Checking a proposed bound for the Majorana–Hubbard model on a graph of six sites and eight bonds

The γᵢ are Hermitian, with γᵢγⱼ + γⱼγᵢ = 2δᵢⱼ, and act on 8 states, of both fermion parities. A string is a Hermitian product such as iγ₁γ₂, and squares to 1. A bound on the lowest eigenvalue E₀ is claimed by adding the numbered lines. Is the proof sound, and is the claim true?
  (a) H = iγ₁γ₂ + iγ₁γ₃ + iγ₂γ₃ + iγ₂γ₄ + iγ₃γ₅ + iγ₄γ₅ + iγ₄γ₆ + iγ₅γ₆ + 2γ₂γ₃γ₄γ₅
    (1) iγ₂γ₃ + iγ₄γ₅ + 2γ₂γ₃γ₄γ₅ ≥ −2, as the strings commute, and their product keeps the three terms from all being negative
    (2) iγ₁γ₂ + iγ₁γ₃ ≥ −√2, as these anticommute
    (3) iγ₂γ₄ + iγ₄γ₆ ≥ −√2, as these anticommute
    (4) iγ₃γ₅ + iγ₅γ₆ ≥ −√2, as these anticommute
    Claim: E₀ ≥ −2 − 3√2
  (b) H = −2iγ₁γ₂ − 2iγ₁γ₃ + 2iγ₂γ₃ − 2iγ₂γ₄ − 2iγ₃γ₅ + 2iγ₄γ₅ − 2iγ₄γ₆ − 2iγ₅γ₆ − γ₂γ₃γ₄γ₅
    (1) 2iγ₂γ₃ + 2iγ₄γ₅ − γ₂γ₃γ₄γ₅ ≥ −3, as one term is frustrated
    (2) −2iγ₁γ₂ − 2iγ₁γ₃ ≥ −2√2, as these anticommute
    (3) −2iγ₂γ₄ − 2iγ₄γ₆ ≥ −2√2, as these anticommute
    (4) −2iγ₃γ₅ − 2iγ₅γ₆ ≥ −2√2, as these anticommute
    Claim: E₀ ≥ −3 − 6√2
  (c) H = iγ₁γ₂ + iγ₁γ₃ + iγ₂γ₃ + iγ₂γ₄ + iγ₃γ₅ + iγ₄γ₅ + iγ₄γ₆ + iγ₅γ₆ − 2γ₂γ₃γ₄γ₅
    (1) iγ₂γ₃ + iγ₄γ₅ − 2γ₂γ₃γ₄γ₅ ≥ −2, as one term is frustrated
    (2) iγ₁γ₂ + iγ₁γ₃ + iγ₂γ₄ ≥ −√3, as these anticommute
    (3) iγ₄γ₆ ≥ −1
    (4) iγ₃γ₅ + iγ₅γ₆ ≥ −√2, as these anticommute
    Claim: E₀ ≥ −3 − √2 − √3

Proved bounds are rounded outwards (lower ones down, upper ones up). Percentages come from the rounded numbers as printed.

(a) Line by line:
(1) (iγ₂γ₃)(iγ₄γ₅) = −γ₂γ₃γ₄γ₅, so when the first two terms are negative the third is negative too. The least value is −4, not −2.
(2) (iγ₁γ₂ + iγ₁γ₃)² = 2, so the minimum is −√2.
(3) (iγ₂γ₄ + iγ₄γ₆)² = 2, so the minimum is −√2.
(4) (iγ₃γ₅ + iγ₅γ₆)² = 2, so the minimum is −√2.
The left sides add up to H. With line (1) corrected, the argument proves only E₀ ≥ −4 − √2 − √2 − √2 = −4 − 3√2 ≥ −8.2427, against the claimed −2 − 3√2 ≈ −6.2426.

For an upper bound, start from the uniform mixture with iγ₂γ₃ = iγ₄γ₆ = −1. With c = cos θ and s = sin θ, U = exp(iθG/2) has U†PU = cP + i·sPG if P anticommutes with G. Apply U in turn for
  G = iγ₅γ₆, c₁ = 3/5, s₁ = −4/5
  G = iγ₄γ₅, c₂ = 21/29, s₂ = 20/29
  G = iγ₁γ₃, c₃ = 12/13, s₃ = 5/13
  G = iγ₁γ₂, c₄ = 12/13, s₄ = −5/13
Only products of the fixed strings have nonzero means in the starting state, so ⟨iγ₁γ₂⟩ = −s₃ = −5/13, ⟨iγ₁γ₃⟩ = c₃s₄ = −60/169, ⟨iγ₂γ₃⟩ = −c₃c₄ = −144/169, ⟨iγ₂γ₄⟩ = ⟨iγ₃γ₅⟩ = 0, ⟨iγ₄γ₅⟩ = s₁ = −4/5, ⟨iγ₄γ₆⟩ = −c₁c₂ = −63/145, ⟨iγ₅γ₆⟩ = −c₁s₂ = −12/29, ⟨γ₂γ₃γ₄γ₅⟩ = s₁c₃c₄ = −576/845. This gives ⟨H⟩ = −5/13 − 60/169 − 144/169 − 4/5 − 63/145 − 12/29 + 2·(−576/845) ≤ −4.6033. That does not contradict the claim.

On any set of mutually anticommuting strings P, Σ⟨P⟩² ≤ 1, because the operator Σ⟨P⟩P has the mean Σ⟨P⟩² and squares to that same number. These inequalities can be added with weights. The weighted sets
  3 × {iγ₁γ₂, iγ₂γ₃, iγ₂γ₄}
  3 × {iγ₁γ₃, iγ₂γ₃, iγ₃γ₅}
  5 × {iγ₁γ₂, iγ₁γ₃, γ₂γ₃γ₄γ₅}
  3 × {iγ₂γ₄, iγ₄γ₅, iγ₄γ₆}
  3 × {iγ₃γ₅, iγ₄γ₅, iγ₅γ₆}
  5 × {iγ₄γ₆, iγ₅γ₆, γ₂γ₃γ₄γ₅}
add up to 8⟨iγ₁γ₂⟩² + 8⟨iγ₁γ₃⟩² + 6⟨iγ₂γ₃⟩² + 6⟨iγ₂γ₄⟩² + 6⟨iγ₃γ₅⟩² + 6⟨iγ₄γ₅⟩² + 8⟨iγ₄γ₆⟩² + 8⟨iγ₅γ₆⟩² + 10⟨γ₂γ₃γ₄γ₅⟩² ≤ 22. By Cauchy–Schwarz, with each squared coupling divided by its coefficient in that sum,
  ⟨H⟩² ≤ 22·(1/8 + 1/8 + 1/6 + 1/6 + 1/6 + 1/6 + 1/8 + 1/8 + 4/10) = 517/15,
so E₀ ≥ −5.8709. The claim is true, though its proof was not sound.

Hence −5.8709 ≤ E₀ ≤ −4.6033, a gap of 28% of the trial energy's depth below the spectrum's mean (at 0). Numerically (uncertified) E₀ ≈ −4.9624, so the lower bound has 72% of the slack.

(b) Line by line:
(1) (iγ₂γ₃)(iγ₄γ₅) = −γ₂γ₃γ₄γ₅, so when the first two terms are negative the third is positive. The cheapest term to give up leaves −3.
(2) (−2iγ₁γ₂ − 2iγ₁γ₃)² = 8, so the minimum is −2√2.
(3) (−2iγ₂γ₄ − 2iγ₄γ₆)² = 8, so the minimum is −2√2.
(4) (−2iγ₃γ₅ − 2iγ₅γ₆)² = 8, so the minimum is −2√2.
The left sides add up to H. So the proof is sound, and E₀ ≥ −3 − 6√2 ≥ −11.4853.

For an upper bound, start from the state with iγ₁γ₂ = iγ₃γ₅ = iγ₄γ₆ = 1. Apply U in turn for
  G = iγ₁γ₄, c₁ = 4/5, s₁ = −3/5
  G = iγ₃γ₆, c₂ = 4/5, s₂ = −3/5
  G = iγ₁γ₃, c₃ = 12/13, s₃ = 5/13
  G = iγ₂γ₃, c₄ = 24/25, s₄ = 7/25
Then ⟨iγ₁γ₂⟩ = c₁c₃c₄ − s₁s₂s₄ = 4941/8125, ⟨iγ₁γ₃⟩ = s₁s₂c₄ + c₁c₃s₄ = 4488/8125, ⟨iγ₂γ₃⟩ = −c₁s₃ = −4/13, ⟨iγ₂γ₄⟩ = −s₁c₄ − c₁s₂c₃s₄ = 5688/8125, ⟨iγ₃γ₅⟩ = c₂c₃c₄ = 1152/1625, ⟨iγ₄γ₅⟩ = 0, ⟨iγ₄γ₆⟩ = c₁c₂ = 16/25, ⟨iγ₅γ₆⟩ = −s₂ = 3/5, ⟨γ₂γ₃γ₄γ₅⟩ = −s₁c₂c₃ = 144/325. This gives ⟨H⟩ = −2·(4941/8125) − 2·(4488/8125) + 2·(−4/13) − 2·(5688/8125) − 2·(1152/1625) − 2·(16/25) − 2·(3/5) − 144/325 ≤ −8.6774.

Hence −11.4853 ≤ E₀ ≤ −8.6774, a gap of 32% of the trial energy's depth below the spectrum's mean (at 0). Numerically E₀ ≈ −8.8760, so the lower bound has 93% of the slack.

(c) Line by line:
(1) (iγ₂γ₃)(iγ₄γ₅) = −γ₂γ₃γ₄γ₅, so when the first two terms are negative the third is positive. The cheapest term to give up leaves −2.
(2) iγ₁γ₃ and iγ₂γ₄ commute, and leave the cross term 2(iγ₁γ₃)(iγ₂γ₄) = 2γ₁γ₂γ₃γ₄. The square is 3 + 2γ₁γ₂γ₃γ₄, so the minimum is −√5, not −√3.
(3) (iγ₄γ₆)² = 1, so the minimum is −1.
(4) (iγ₃γ₅ + iγ₅γ₆)² = 2, so the minimum is −√2.
The left sides add up to H. With line (2) corrected, the argument proves only E₀ ≥ −2 − √5 − 1 − √2 = −3 − √2 − √5 ≥ −6.6503, against the claimed −3 − √2 − √3 ≈ −6.1463.

For an upper bound, start from the uniform mixture with iγ₂γ₄ = iγ₃γ₅ = −1. Apply U in turn for
  G = iγ₃γ₆, c₁ = 24/25, s₁ = −7/25
  G = γ₂γ₃γ₅γ₆, c₂ = 24/25, s₂ = −7/25
  G = iγ₁γ₅, c₃ = 24/25, s₃ = 7/25
  G = γ₁γ₃γ₄γ₅, c₄ = 24/25, s₄ = −7/25
Then ⟨iγ₁γ₂⟩ = c₁c₂c₃s₄ = −96768/390625, ⟨iγ₁γ₃⟩ = −c₁s₃ = −168/625, ⟨iγ₂γ₃⟩ = ⟨iγ₄γ₅⟩ = 0, ⟨iγ₂γ₄⟩ = −c₂c₄ = −576/625, ⟨iγ₃γ₅⟩ = −c₁c₃ = −576/625, ⟨iγ₄γ₆⟩ = c₁s₂c₄ = −4032/15625, ⟨iγ₅γ₆⟩ = s₁c₃c₄ + s₂s₃s₄ = −3689/15625, ⟨γ₂γ₃γ₄γ₅⟩ = c₁c₂c₃c₄ = 331776/390625. This gives ⟨H⟩ = −96768/390625 − 168/625 − 576/625 − 576/625 − 4032/15625 − 3689/15625 − 2·(331776/390625) ≤ −4.5525. That does not contradict the claim.

The weighted sets
  3 × {iγ₁γ₂, iγ₂γ₃, iγ₂γ₄}
  3 × {iγ₁γ₃, iγ₂γ₃, iγ₃γ₅}
  5 × {iγ₁γ₂, iγ₁γ₃, γ₂γ₃γ₄γ₅}
  3 × {iγ₂γ₄, iγ₄γ₅, iγ₄γ₆}
  3 × {iγ₃γ₅, iγ₄γ₅, iγ₅γ₆}
  5 × {iγ₄γ₆, iγ₅γ₆, γ₂γ₃γ₄γ₅}
add up to 8⟨iγ₁γ₂⟩² + 8⟨iγ₁γ₃⟩² + 6⟨iγ₂γ₃⟩² + 6⟨iγ₂γ₄⟩² + 6⟨iγ₃γ₅⟩² + 6⟨iγ₄γ₅⟩² + 8⟨iγ₄γ₆⟩² + 8⟨iγ₅γ₆⟩² + 10⟨γ₂γ₃γ₄γ₅⟩² ≤ 22. By Cauchy–Schwarz,
  ⟨H⟩² ≤ 22·(1/8 + 1/8 + 1/6 + 1/6 + 1/6 + 1/6 + 1/8 + 1/8 + 4/10) = 517/15,
so E₀ ≥ −5.8709. The claim is true, though its proof was not sound.

Hence −5.8709 ≤ E₀ ≤ −4.5525, a gap of 29% of the trial energy's depth below the spectrum's mean (at 0). Numerically E₀ ≈ −5.2034, so the lower bound has 51% of the slack.